Anticommutation bounds for the XYZ model on a sawtooth ring of 3 triangles

With Pauli matrices X, Y, Z on 6 sites, H is the sum of
XᵢXⱼ + 2YᵢYⱼ + 3ZᵢZⱼ on i–j = 1–2, 1–3, 1–5, 1–6, 2–3, 3–4, 3–5, 4–5, 5–6
Bound its lowest eigenvalue E₀.

Bounds, including those on the stars' eigenvalues, are rounded outwards (lower ones down, upper ones up). Percentages come from the printed bounds.

The 27 terms alone give E₀ ≥ −9×1 − 9×2 − 9×3 = −54. If strings P anticommute in pairs, (Σ cP)² = Σ c². Split H into such groups, and add up their minima:
  X₁X₂ + 2Y₁Y₃ + 3Z₁Z₆ ≥ −√14
  2Y₁Y₂ + 3Z₁Z₃ + X₁X₆ ≥ −√14
  3Z₁Z₂ + X₁X₃ + 2Y₁Y₆ ≥ −√14
  X₁X₅ + 3Z₄Z₅ + 2Y₅Y₆ ≥ −√14
  2Y₁Y₅ + X₄X₅ + 3Z₅Z₆ ≥ −√14
  3Z₁Z₅ + 2Y₄Y₅ + X₅X₆ ≥ −√14
  X₂X₃ + 3Z₃Z₄ + 2Y₃Y₅ ≥ −√14
  2Y₂Y₃ + X₃X₄ + 3Z₃Z₅ ≥ −√14
  3Z₂Z₃ + 2Y₃Y₄ + X₃X₅ ≥ −√14
So E₀ ≥ −9×√14 ≥ −33.675.

Or split H into stars, each with half of each of one site's bonds. Their lowest eigenvalues are at least −6.947 for {1,3,5} and −4.114 for {2,4,6}, so E₀ ≥ −33.183.

From above, take a stabilizer state with X₁X₆ = Y₁Y₆ = X₂X₃ = Y₂Y₃ = X₄X₅ = Y₄Y₅ = −1. Then Z₁Z₆ = −X₁X₆·Y₁Y₆ = −1, Z₂Z₃ = −X₂X₃·Y₂Y₃ = −1 and Z₄Z₅ = −X₄X₅·Y₄Y₅ = −1. The other 18 terms average 0, as each anticommutes with one of these (X₁X₂ with Y₁Y₆, Y₁Y₂ with X₁X₆, Z₁Z₂ with X₁X₆, X₁X₃ with Y₁Y₆, Y₁Y₃ with X₁X₆, Z₁Z₃ with X₁X₆, X₁X₅ with Y₁Y₆, Y₁Y₅ with X₁X₆, …). So E₀ ≤ −3×3 − 3×2 − 3×1 = −18.

Diagonalization certifies −18.00001 ≤ E₀ ≤ −17.99999. Relative to that upper bound, the groups are 87% off, the stars 84% and the stabilizer state <0.001%. A moment bound minimizes ⟨H⟩ requiring only ⟨O†O⟩ ≥ 0, for O in the span of 1 and:
  the 18 single Paulis (12 moments after symmetry): E₀ ≥ −27.001, 50% off
  the 27 terms, knowing only which anticommute (Lovász): E₀ ≥ −33.675, 87% off
  the terms, with their true products (36 moments): E₀ ≥ −18.00001, <0.001% off
  + all strings on a site or bond (63 moments): E₀ ≥ −18.00001, <0.001% off
  + products of touching terms (94 moments, 0.3 s): E₀ ≥ −18.00001, <0.001% off
  + products of any two terms (123 moments, 3 s): E₀ ≥ −18.00001, <0.001% off

Uncertified means of each type of term:
term | Lovász | last relaxation | a ground state
XX | −0.267 | −0.333 | −0.333
YY | −0.535 | −0.333 | −0.333
ZZ | −0.802 | −0.333 | −0.333